Anticommutation bounds for the Kitaev model in a field on a ring of 5 with one edge capped

With Pauli matrices X, Y, Z on 6 sites, H is the sum of
−XᵢXⱼ on i–j = 1–2, 3–4
−YᵢYⱼ on i–j = 1–5, 2–6
−2ZᵢZⱼ on i–j = 1–6, 2–3, 4–5
−Zᵢ on every site
Bound its lowest eigenvalue E₀.

Bounds, including those on the stars' eigenvalues, are rounded outwards (lower ones down, upper ones up). Percentages come from the printed bounds.

The 13 terms alone give E₀ ≥ −10×1 − 3×2 = −16. If strings P anticommute in pairs, (Σ cP)² = Σ c². Split H into such groups, and add up their minima:
  −X₁X₂ − Y₂Y₆ − 2Z₁Z₆ ≥ −√6
  −X₃X₄ − 2Z₂Z₃ ≥ −√5
  −Y₁Y₅ − 2Z₄Z₅ ≥ −√5
  the 6 terms left, one by one, ≥ −6
So E₀ ≥ −√6 − 2×√5 − 6×1 ≥ −12.922.

Halving some terms between two groups does better:
  −0.5X₁X₂ − 0.5Y₁Y₅ − 2Z₁Z₆ ≥ −√4.5
  −0.5X₁X₂ − 0.5Y₂Y₆ − 2Z₂Z₃ ≥ −√4.5
  −0.5X₃X₄ − 2Z₄Z₅ ≥ −√4.25
  −0.5X₃X₄ − Z₄ ≥ −√1.25
  −0.5Y₁Y₅ − Z₁ ≥ −√1.25
  −0.5Y₂Y₆ − Z₂ ≥ −√1.25
  −Z₃ ≥ −1
  −Z₅ ≥ −1
  −Z₆ ≥ −1
So E₀ ≥ −2×√4.5 − √4.25 − 3×√1.25 − 3×1 ≥ −12.659.

Or split H into stars, each with the field on a site and half of each of its bonds. Their lowest eigenvalues are at least −2.122 for {1,2} and −2.062 for {3,4,5,6}, so E₀ ≥ −12.492.

From above, take a stabilizer state with Z₁ = Z₂ = Z₃ = Z₄ = Z₅ = Z₆ = +1. Then Z₁Z₆ = Z₁·Z₆ = +1, Z₂Z₃ = Z₂·Z₃ = +1 and Z₄Z₅ = Z₄·Z₅ = +1. The other 4 terms average 0, as each anticommutes with one of these (X₁X₂ with Z₁, X₃X₄ with Z₃, Y₁Y₅ with Z₁, Y₂Y₆ with Z₂). So E₀ ≤ −3×2 − 6×1 = −12.

Diagonalization certifies −12.33107 ≤ E₀ ≤ −12.33106. Relative to that upper bound, the groups are 2.7% off, the stars 1.3% and the stabilizer state 2.7%. A moment bound minimizes ⟨H⟩ requiring only ⟨O†O⟩ ≥ 0, for O in the span of 1 and:
  the 18 single Paulis (35 moments after symmetry): E₀ ≥ −12.914, 4.7% off
  the 13 terms, knowing only which anticommute (Lovász): E₀ ≥ −12.450, 0.96% off
  the terms, with their true products (64 moments): E₀ ≥ −12.375, 0.36% off
  + all strings on a site or bond (229 moments): E₀ ≥ −12.33127, 0.0017% off
  + products of touching terms (259 moments): E₀ ≥ −12.33107, <0.001% off
  + products of any two terms (395 moments, 0.2 s): E₀ ≥ −12.33107, <0.001% off

Uncertified means of each type of term:
term | Lovász | last relaxation | a ground state
XX | 0.202 | 0.165 | 0.165
YY | 0.240 | 0.164 | 0.164
ZZ | 0.962 | 0.964 | 0.964
Z | 0.966 | 0.982 | 0.982